Three-spin clusters in a Heisenberg magnet on a tree of eight sites

Site i has spin sᵢ and spin vector Sᵢ (ħ = 1). Enclose the lowest eigenvalue E₀ of
  (a) H = S₁·S₂ − S₂·S₃ + S₃·S₄ − S₃·S₅ + 3S₅·S₆ − S₅·S₇ + 3S₇·S₈, with all spins 1/2
  (b) H = 3S₁·S₂ + 3S₂·S₃ + 4S₃·S₄ + 2S₃·S₅ + 4S₅·S₆ + 3S₅·S₇ + 3S₇·S₈, with all spins 1/2
  (c) H = 3S₁·S₂ + 3S₂·S₃ + 4S₃·S₄ + 3S₃·S₅ + 4S₅·S₆ + 3S₅·S₇ + 3S₇·S₈, with all spins 1/2

Bounds are rounded outwards (lower ones down, upper ones up). Percentages come from the rounded numbers as printed.

(a) Giving each term its own lowest eigenvalue, E₀ ≥ −27/4. On the doublets of three spins ½, the swaps 2Sᵢ·Sⱼ + ½ act as reflections in mirrors 60° apart. So a cluster with couplings u, v, w has the levels −(u + v + w)/4 ± R/2, with R² = u² + v² + w² − uv − uw − vw, and a quartet at (u + v + w)/4. Split H into these parts:
  S₁·S₂ − (1/2)S₂·S₃ has R² = 1 + 1/4 + 1/2 = 7/4, minimum −1/8 − √7/4
  −(1/2)S₂·S₃ + S₃·S₄ has R² = 1/4 + 1 + 1/2 = 7/4, minimum −1/8 − √7/4
  −S₃·S₅ + 3S₅·S₆ has R² = 1 + 9 + 3 = 13, minimum −1/2 − √13/2
  −S₅·S₇ + 3S₇·S₈ has R² = 13, minimum −1/2 − √13/2
The shared terms add up: −1/2 − 1/2 = −1 for S₂·S₃. So E₀ ≥ −5/4 − √7/2 − √13 ≥ −6.1785.

For an upper bound, take 4a + b, where a = (1,2)(3,4)(5,6)(7,8), b = (1,3)(2,4)(5,6)(7,8) are products of singlets (↑↓ − ↓↑)/√2. Between two of them, Sᵢ·Sⱼ is −3/4 or 3/4 times the overlap if their bonds link i to j in an odd or even number of steps, and otherwise 0. So
  ⟨a|H|a⟩ = (3/4)(−1 − 1 − 3 − 3) = −6
  ⟨a|b⟩ = 1/2, ⟨a|H|b⟩ = (3/8)(−1 − 1 − 1 − 3 − 3) = −27/8
  ⟨b|H|b⟩ = (3/4)(−3 − 3) = −9/2
and ⟨H⟩ = [16·(−6) + 8·(−27/8) − 9/2]/[16 + 8·(1/2) + 1] = −85/14 ≤ −6.0714.

Hence −6.1785 ≤ E₀ ≤ −6.0714, a gap of 1.8% of the trial energy's depth below the spectrum's mean (at 0). Numerically (uncertified) E₀ ≈ −6.1422, so the upper bound has 66% of the slack.

(b) Term by term, E₀ ≥ −33/2. Split H into these parts:
  3S₁·S₂ + (7/4)S₂·S₃ has R² = 9 + 49/16 − 21/4 = 109/16, minimum −19/16 − √109/8
  (5/4)S₂·S₃ + (5/2)S₃·S₄ has R² = 25/16 + 25/4 − 25/8 = 75/16, minimum −15/16 − 5√3/8
  (3/2)S₃·S₄ + S₃·S₅ has R² = 9/4 + 1 − 3/2 = 7/4, minimum −5/8 − √7/4
  S₃·S₅ + 2S₅·S₆ has R² = 1 + 4 − 2 = 3, minimum −3/4 − √3/2
  2S₅·S₆ + S₅·S₇ has R² = 4 + 1 − 2 = 3, minimum −3/4 − √3/2
  2S₅·S₇ + 3S₇·S₈ has R² = 4 + 9 − 6 = 7, minimum −5/4 − √7/2
Here 7/4 + 5/4 = 3 for S₂·S₃; 5/2 + 3/2 = 4 for S₃·S₄; 1 + 1 = 2 for S₃·S₅; 2 + 2 = 4 for S₅·S₆; 1 + 2 = 3 for S₅·S₇. So E₀ ≥ −11.6040.

For an upper bound, take 3a + b − c, where a = (1,2)(3,4)(5,6)(7,8), b = (1,2)(3,4)(5,7)(6,8), c = (1,4)(2,3)(5,6)(7,8). So
  ⟨a|H|a⟩ = (3/4)(−3 − 4 − 4 − 3) = −21/2
  ⟨a|b⟩ = 1/2, ⟨a|H|b⟩ = (3/8)(−3 − 4 − 4 − 3 − 3) = −51/8
  ⟨a|c⟩ = −1/2, ⟨a|H|c⟩ = (−3/8)(−3 − 3 − 4 − 4 − 3) = 51/8
  ⟨b|H|b⟩ = (3/4)(−3 − 4 − 3) = −15/2
  ⟨b|c⟩ = −1/4, ⟨b|H|c⟩ = (−3/16)(−3 − 3 − 4 − 4 − 3 − 3) = 15/4
  ⟨c|H|c⟩ = (3/4)(−3 − 4 − 3) = −15/2
and ⟨H⟩ = [9·(−21/2) + 6·(−51/8) − 6·(51/8) − 15/2 − 2·(15/4) − 15/2]/[9 + 6·(1/2) − 6·(−1/2) + 1 − 2·(−1/4) + 1] = −387/35 ≤ −11.0571.

Hence −11.6040 ≤ E₀ ≤ −11.0571, a gap of 4.9% of the trial energy's depth below the spectrum's mean (at 0). Numerically E₀ ≈ −11.1812, so the lower bound has 77% of the slack.

(c) Term by term, E₀ ≥ −69/4. Split H into these parts:
  3S₁·S₂ + 2S₂·S₃ has R² = 9 + 4 − 6 = 7, minimum −5/4 − √7/2
  S₂·S₃ + (3/2)S₃·S₄ has R² = 1 + 9/4 − 3/2 = 7/4, minimum −5/8 − √7/4
  (5/2)S₃·S₄ + (5/3)S₃·S₅ has R² = 25/4 + 25/9 − 25/6 = 175/36, minimum −25/24 − 5√7/12
  (4/3)S₃·S₅ + (5/2)S₅·S₆ has R² = 16/9 + 25/4 − 10/3 = 169/36, minimum −49/24
  (3/2)S₅·S₆ + S₅·S₇ has R² = 7/4, minimum −5/8 − √7/4
  2S₅·S₇ + 3S₇·S₈ has R² = 7, minimum −5/4 − √7/2
Here 2 + 1 = 3 for S₂·S₃; 3/2 + 5/2 = 4 for S₃·S₄; 5/3 + 4/3 = 3 for S₃·S₅; 5/2 + 3/2 = 4 for S₅·S₆; 1 + 2 = 3 for S₅·S₇. So E₀ ≥ −41/6 − 23√7/12 ≥ −11.9044.

For an upper bound, take 3a + b − c + d, where a = (1,2)(3,4)(5,6)(7,8), b = (1,2)(3,4)(5,7)(6,8), c = (1,4)(2,3)(5,6)(7,8), d = (1,2)(3,5)(4,6)(7,8). So
  ⟨a|H|a⟩ = (3/4)(−3 − 4 − 4 − 3) = −21/2
  ⟨a|b⟩ = 1/2, ⟨a|H|b⟩ = (3/8)(−3 − 4 − 4 − 3 − 3) = −51/8
  ⟨a|c⟩ = −1/2, ⟨a|H|c⟩ = (−3/8)(−3 − 3 − 4 − 4 − 3) = 51/8
  ⟨a|d⟩ = 1/2, ⟨a|H|d⟩ = (3/8)(−3 − 4 − 3 − 4 − 3) = −51/8
  ⟨b|H|b⟩ = (3/4)(−3 − 4 − 3) = −15/2
  ⟨b|c⟩ = −1/4, ⟨b|H|c⟩ = (−3/16)(−3 − 3 − 4 − 4 − 3 − 3) = 15/4
  ⟨b|d⟩ = 1/4, ⟨b|H|d⟩ = (3/16)(−3 − 4 − 3 − 4 − 3 − 3) = −15/4
  ⟨c|H|c⟩ = (3/4)(−3 − 4 − 3) = −15/2
  ⟨c|d⟩ = −1/4, ⟨c|H|d⟩ = (−3/16)(−3 − 3 − 4 − 3 − 4 − 3) = 15/4
  ⟨d|H|d⟩ = (3/4)(−3 − 3 − 3) = −27/4
and ⟨H⟩ = [9·(−21/2) + 6·(−51/8) − 6·(51/8) + 6·(−51/8) − 15/2 − 2·(15/4) + 2·(−15/4) − 15/2 − 2·(15/4) − 27/4]/[9 + 6·(1/2) − 6·(−1/2) + 6·(1/2) + 1 − 2·(−1/4) + 2·(1/4) + 1 − 2·(−1/4) + 1] = −169/15 ≤ −11.2666.

Hence −11.9044 ≤ E₀ ≤ −11.2666, a gap of 5.7% of the trial energy's depth below the spectrum's mean (at 0). Numerically E₀ ≈ −11.3150, so the lower bound has 92% of the slack.